Exactly solvable pieces for the spin-1/2 Heisenberg model on the triangle-decorated simple cubic lattice, J = (1, 1/3)

Spins 1/2 sit on the infinite simple cubic lattice with an extra site joined to both ends of every bond. Its 3D cell has four sites (A, B1 to B3), and A(1,0,0) is A shifted by (1,0,0) cells. Each cell's nine bonds form two symmetry classes:
class 1, J₁ = 1: A–A(1,0,0), A–A(0,1,0), A–A(0,0,1) (original bonds, making a connected net)
class 2, J₂ = 1/3: A–B1, A–B1(0,1,0), A–B2, A–B2(0,0,1), A–B3, A–B3(−1,0,0) (making a connected net)
H = Σ J Sᵢ·Sⱼ counts each bond once, with ħ = 1. Bound the ground-state energy per site, e.

Decimal bounds are rounded outwards (lower ones down, upper ones up). Gaps and percentages come from the printed numbers.

Let cₖ be the mean of ⟨S·S⟩ over class k. The classes have 3/4 and 3/2 bonds per site, so e = (3/4)c₁ + (1/2)c₂. An operator inequality on a small piece, averaged over its symmetry copies, constrains c₁ and c₂ in any state. Minimizing e under such constraints gives a lower bound. A piece's sites are numbered as listed, and a sum of spins shares its letter with its quantum number.

Single bonds allow −3/4 ≤ c₁, c₂ ≤ 1/4, so e ≥ −15/16, with the optimum c = (−3/4, −3/4).

Stars.
(a) On the six-arm star {A, A(1,0,0), A(−1,0,0), A(0,1,0), A(0,−1,0), A(0,0,1), A(0,0,−1)}, K = S₂+…+S₇ and T = S₁+K give S₁·K = (1/2)T(T+1) − (1/2)K(K+1) − 3/8, with minimum −2 at (K, T) = (3, 5/2) (next −3/2 at (2, 3/2), then −1 at (1, 1/2)). Its six bonds of class 1 give 6c₁ ≥ −2, which the last optimum's −9/2 violates.
(b) On the twelve-arm star {A, B1, B2, B3, A(1,0,0), A(−1,0,0), A(0,1,0), A(0,−1,0), A(0,0,1), A(0,0,−1), B1(0,1,0), B2(0,0,1), B3(−1,0,0)}, K = S₂+…+S₁₃ and T = S₁+K give S₁·K = (1/2)T(T+1) − (1/2)K(K+1) − 3/8, with minimum −7/2 at (K, T) = (6, 11/2) (next −3 at (5, 9/2), then −5/2 at (4, 7/2)). Its six class-1 and six class-2 bonds give 6c₁ + 6c₂ ≥ −7/2, which the last optimum's −9 violates.
By (a) and (b), e = (1/24)(6c₁) + (1/12)(6c₁ + 6c₂) ≥ −1/12 − 7/24 = −3/8, now at c = (−1/3, −1/4).

Simplices.
(c) On the triangle {A, B1, A(0,−1,0)}, T = S₁+S₂+S₃ gives S₁·S₂ + S₁·S₃ + S₂·S₃ = (1/2)T(T+1) − 9/8, with minimum −3/4 at T = 1/2 (next 3/4 at 3/2). Its bonds 1–3 (class 1) and 1–2, 2–3 (class 2) give c₁ + 2c₂ ≥ −3/4, which the last optimum's −5/6 violates.
By (a) and (c), e = (1/12)(6c₁) + (1/4)(c₁ + 2c₂) ≥ −1/6 − 3/16 = −17/48, now at c = (−1/3, −5/24).

Complete multipartite pieces.
(d) On the square {A, A(1,1,0), A(1,0,0), A(0,1,0)} (opposite corners first), K = S₁+S₂, L = S₃+S₄ and T = K+L give K·L = (1/2)T(T+1) − (1/2)L(L+1) − (1/2)K(K+1), with minimum −2 at (K, L, T) = (1, 1, 0) (next −1 at (1, 1, 1)). Its four bonds of class 1 give 4c₁ ≥ −2, which the last optimum's −4/3 satisfies.
They gain nothing, as c = (−1/3, −5/24) still satisfies the one inequality kept for these pieces.

Pieces with weighted inner bonds.
(e) On the bow tie {A, B1, A(0,−1,0), B2, A(0,0,−1)}, K = S₂+S₃, L = S₄+S₅, M = K+L and T = S₁+M give 2S₁·M + S₄·S₅ + S₂·S₃ = T(T+1) − M(M+1) + (1/2)L(L+1) + (1/2)K(K+1) − 9/4, with minimum −5/2 at (K, L, M, T) = (0, 1, 1, 1/2) and (1, 1, 2, 3/2) (next −3/2 at (0, 0, 0, 1/2) and (1, 1, 1, 1/2)), up to swapping like groups of sites. Its bonds 1–3, 1–5 (class 1) and 1–2, 1–4, 2–3, 4–5 (class 2), counted with their weights, give 4c₁ + 6c₂ ≥ −5/2, which the last optimum's −31/12 violates.
By (a) and (e), e = (5/72)(6c₁) + (1/12)(4c₁ + 6c₂) ≥ −5/36 − 5/24 = −25/72, now at c = (−1/3, −7/36).

Trial states give upper bounds.
Point the spins in a plane, with A at 0°, B1 at 100°, B2 at 100°, B3 at 100°, and turn them by 200°, 160° and 160° per cell along the three axes. Then c₁ = (1/4)cos 160° and c₂ = (1/4)cos 100°, so e ≤ −0.1978.
Put the whole cell up, reversing with each step along the first, second or third axis. Then 3 of 3 and 3 of 6 bonds are antiparallel, so c = (−1/4, 0) and e ≤ −3/16 = −0.1875.
On each antiparallel bond, with i up and j down, now apply exp(−2iθ SˣᵢSʸⱼ), and write s = sin θ, u = cos θ. These gates commute, and a partner of spin S shortens a site's mean spin by u^(2S). Summing 2S over a site's partners gives m = 9 (A) and 1 (B1, B2, B3). With g = uᵐ⁻¹, a gated bond's ⟨S·S⟩ is multiplied by gᵢgⱼ + s(gᵢ + gⱼ), and any other's by u^(2S) for each partner that its ends don't share:
  c₁ = −(1/4)u¹⁶ − (1/2)su⁸
  c₂ = −(1/8)s − (1/8)su⁸
At s = 0.15, c ≈ (−0.27686, −0.03587) and e ≤ −0.2255.

Each row keeps the pieces above it, except in the last column. Gaps run from the exact fractions above to the −0.2255 of the gated state, relative to its magnitude.
pieces added | inequalities kept for these pieces (the strongest for each left side) | e ≥ | gap | e ≥ from these and single bonds
single bonds | 4 | −0.9375 | 316% | −0.9375
stars | 7 | −0.3750 | 66% | −0.3750
simplices | 1 | −0.3542 | 57% | −0.5625
complete multipartite pieces | 1 | −0.3542 | 57% | −0.7500
pieces with weighted inner bonds | 14 | −0.3473 | 54% | −0.3646
The last column also rests on:
  6c₁ + 3c₂ ≥ −11/4, from weights 2 (1–2, 1–3, 1–4, 1–5) and 1 (4–5) on the 5-site piece {A, A(1,0,0), A(−1,0,0), B1, A(0,−1,0)}
  for simplices, e = (1/2)c₁ + (1/4)(c₁ + 2c₂) ≥ −3/8 − 3/16 = −9/16
  for complete multipartite pieces, e = (1/2)c₂ + (3/16)(4c₁) ≥ −3/8 − 3/8 = −3/4
  for pieces with weighted inner bonds, e = (5/48)(6c₁ + 3c₂) + (1/32)(4c₁ + 6c₂) ≥ −55/192 − 5/64 = −35/96
Of the inequalities kept in all rows together, 17 aren't printed above, as no bound in the table needs them.

So −0.3473 ≤ e ≤ −0.2255. The gated state leaves slack 0.3388 in (a) and 1.1773 in (e). Multiplied by 5/72 and 1/12, that is 19% and 81% of the gap of 0.1218. With e ≤ −0.2255, single bonds and the lettered inequalities force −0.334 ≤ c₁ ≤ −0.076; −0.337 ≤ c₂ ≤ 0.049.

Varying J₂ alone also uses:
  6c₂ ≥ −2, from equal weights on the six-arm star {A, B1, B2, B3, B1(0,1,0), B2(0,0,1), B3(−1,0,0)}
The bound is then a broken line:
J₂ | optimal c | e ≥
0 to 3/4 | (−1/3, −7/36) | −1/4 − (7/24)J₂
3/4 to 1 | (−1/4, −1/4) | −3/16 − (3/8)J₂
1 to 2 | (−1/12, −1/3) | −1/16 − (1/2)J₂